When does the tail 1/r⁴ + 1/r⁸ outside a hard core first bind in two dimensions, |m| = 1? Pointwise and averaged bounds

Take H = −∇² − g v(r) (ħ = 1, mass ½) in the continuum in two dimensions, with v(r) = 1/r⁴ + 1/r⁸ outside a hard core at r = 1, where the wavefunction vanishes. Bound states with |m| = 1 appear at g = g₁, g₂, …. Write the radial function at zero energy as f/r, and bound g₁ by iterating from f₀ = 1 − 1/r. Compare the start 1 − 1/r², and the case of |m| = 2.

Bounds are rounded outwards (lower ones down, upper ones up), and Temple's parameter ρ is rounded down. Errors and gaps come from the printed numbers.

Let h = Gf be the bounded solution of −h″ + h′/r = v f with h(1) = 0. G has a positive kernel and eigenvalues 1/gⱼ, so g₁ lies between the extremes of f/Gf for any positive f (Collatz–Wielandt). Put fₙ₊₁ = Gfₙ.

v f₀ = 1/r⁴ − 1/r⁵ + 1/r⁸ − 1/r⁹
f₁ = 319/5040 − 1/(8r²) + 1/(15r³) − 1/(48r⁶) + 1/(63r⁷)
f₀/f₁ has an interior minimum just above 12.41 at r ≈ 1.8, and has its maximum 1/(319/5040) = 5040/319 ≈ 15.799 at r = ∞.
v f₁ = 319/(5040r⁴) − 1/(8r⁶) + 1/(15r⁷) + 319/(5040r⁸) − 7/(48r¹⁰) + 26/(315r¹¹) − 1/(48r¹⁴) + 1/(63r¹⁵)
f₂ = 1270043/259459200 − 319/(40320r²) + 1/(192r⁴) − 1/(525r⁵) − 319/(241920r⁶) + 7/(3840r⁸) − 26/(31185r⁹) + 1/(8064r¹²) − 1/(12285r¹³)
f₁/f₂ has an interior minimum just above 12.68 at r ≈ 1.9, and has its maximum, from the slopes, (23/360)/(6541/1330560) = 85008/6541 ≈ 12.996 at r = 1. Then f₃ is found in the same way, but not written out.

G is symmetric, so aᵢ₊ⱼ = ∫₁^∞ v fᵢ fⱼ dr/r depends only on i + j, and each aₖ/aₖ₊₁ is a Rayleigh quotient above g₁.
a₀ = 1/4 − 2/5 + 1/6 + 1/8 − 2/9 + 1/10 = 7/360 ≈ 0.01944444
a₁ = 30427/19958400 ≈ 0.001524521, a₀/a₁ = 388080/30427 ≈ 12.75446
a₂ ≈ 0.0001196542, a₁/a₂ ≈ 12.74106
a₃ ≈ 9.392707×10⁻⁶, a₂/a₃ ≈ 12.73905
a₄ ≈ 7.373350×10⁻⁷, a₃/a₄ ≈ 12.73872

Temple's inequality needs a number ρ ≤ g₂. Here Tr G = ∫₁^∞ r v (1 − 1/r²) dr/2 = 7/48 ≈ 0.14583, so g₁ ≤ a₁/a₂ ≤ 12.75 gives g₂ ≥ 1/(7/48 − 1/12.75) ≥ 14.8. Likewise Tr G² = 187/26880 ≈ 0.0069568 gives g₂ ≥ 35.2. With ρ = 35.2, g₁ ≥ (ρaₖ₊₁ − aₖ)/(ρaₖ₊₂ − aₖ₊₁) if the numerator is positive, and k = 0 gives about 0.0342187/0.00268731. The row for fₙ gives the extremes of fₙ₋₁/fₙ, and then Temple's lower and Rayleigh's upper bound from the unrounded moments up to a₂ₙ, each pair with its relative gap.

iterate | least ratio | greatest | gap/g₁ | Temple | Rayleigh | gap/g₁
f₁ | 12.41 | 15.8 | 27% | 12.7334 | 12.7411 | 0.060%
f₂ | 12.680 | 13.00 | 2.5% | 12.73853 | 12.738723 | 0.0015%
f₃ | 12.726 | 12.781 | 0.43% | 12.7386417 | 12.7386491 | 0.000058%

A validated node count gives 12.73864481 < g₁ < 12.73864482, and g₂ ≈ 41.71. Measured from the middle of that interval, the last step divided the least ratio's error by 4.6 and Rayleigh's by 18.

Starting instead from f₀ = 1 − 1/r²:
v f₀ = 1/r⁴ − 1/r⁶ + 1/r⁸ − 1/r¹⁰
f₁ = 11/120 − 1/(8r²) + 1/(24r⁴) − 1/(48r⁶) + 1/(80r⁸)
f₀/f₁ has its minimum 1/(11/120) = 120/11 ≈ 10.909 at r = ∞, and has its maximum, from the slopes, 2/(13/120) = 240/13 ≈ 18.462 at r = 1. Indeed f₀ − (120/11)f₁ = z²(1 − z²)(8 − 2z² + 3z⁴)/22 ≥ 0, with z = 1/r.
v f₁ = 11/(120r⁴) − 1/(8r⁶) + 2/(15r⁸) − 7/(48r¹⁰) + 13/(240r¹²) − 1/(48r¹⁴) + 1/(80r¹⁶)
f₂ = 6119/806400 − 11/(960r²) + 1/(192r⁴) − 1/(360r⁶) + 7/(3840r⁸) − 13/(28800r¹⁰) + 1/(8064r¹²) − 1/(17920r¹⁴)
f₁/f₂ has its minimum (11/120)/(6119/806400) = 73920/6119 ≈ 12.080 at r = ∞, and has its maximum, from the slopes, (13/120)/(643/80640) = 8736/643 ≈ 13.586 at r = 1. Indeed f₁ − (73920/6119)f₂ = z²(1 − z²)(19710 − 11500z² + 7185z⁴ − 6798z⁶ + 1210z⁸ − 990z¹⁰)/1468560 ≥ 0, with z = 1/r.
a₀ = 1/4 − 1/3 + 1/4 − 1/5 + 1/12 = 1/20 = 0.05
a₁ = 11/480 − 13/360 + 31/960 − 67/2400 + 1/60 − 3/560 + 1/480 − 1/1440 = 391/100800 ≈ 0.003878968, a₀/a₁ = 5040/391 ≈ 12.89003
a₂ = 969103/3193344000 ≈ 0.0003034759, a₁/a₂ = 12386880/969103 ≈ 12.78180
So a₁/a₂ gives g₁ ≤ 12.782, an error of 0.34% instead of 0.019%, and f₁/f₂ lies between 12.08 and 13.59, a gap of 12% instead of 2.5%.

For |m| = 2, the radial function is f/r², −h″ + 3h′/r = v f with h(1) = 0, and aᵢ₊ⱼ = ∫₁^∞ v fᵢ fⱼ dr/r³. From f₀ = 1 − 1/r:
v f₀ = 1/r⁴ − 1/r⁵ + 1/r⁸ − 1/r⁹
f₁ = 13/330 − 1/(12r²) + 1/(21r³) − 1/(60r⁶) + 1/(77r⁷)
f₀/f₁ has an interior minimum just above 20.5 at r ≈ 2.1, and has its maximum, from the slopes, 1/(38/1155) = 1155/38 ≈ 30.395 at r = 1.
v f₁ = 13/(330r⁴) − 1/(12r⁶) + 1/(21r⁷) + 13/(330r⁸) − 1/(10r¹⁰) + 2/(33r¹¹) − 1/(60r¹⁴) + 1/(77r¹⁵)
f₂ = 601739/326726400 − 13/(3960r²) + 1/(384r⁴) − 1/(945r⁵) − 13/(19800r⁶) + 1/(960r⁸) − 2/(3861r⁹) + 1/(11520r¹²) − 1/(17017r¹³)
f₁/f₂ has an interior minimum just above 21.19 at r ≈ 2.9, and has its maximum, from the slopes, (38/1155)/(1051489/735134400) = 24186240/1051489 ≈ 23.002 at r = 1.
a₀ = 1/6 − 2/7 + 1/8 + 1/10 − 2/11 + 1/12 = 23/3080 ≈ 0.007467532
a₁ ≈ 0.00034091218, a₀/a₁ = 60386040/2756779 ≈ 21.90456
a₂ ≈ 0.000015630314, a₁/a₂ ≈ 21.81096
a₃ ≈ 7.1750429×10⁻⁷, a₂/a₃ ≈ 21.78428
a₄ ≈ 3.2949724×10⁻⁸, a₃/a₄ ≈ 21.77573
Tr G² = 73/28800 ≈ 0.0025347 and g₁ ≤ a₁/a₂ ≤ 21.82 allow ρ = 47.9. Temple's quotient at f₂ is about 0.00001873814/(8.607875×10⁻⁷), so the moments give 21.7686 ≤ g₁ ≤ 21.7758, while f₁/f₂ lies between 21.19 and 23.1. These gaps are 0.033% and 8.8% of the node count's g₁ ≈ 21.77.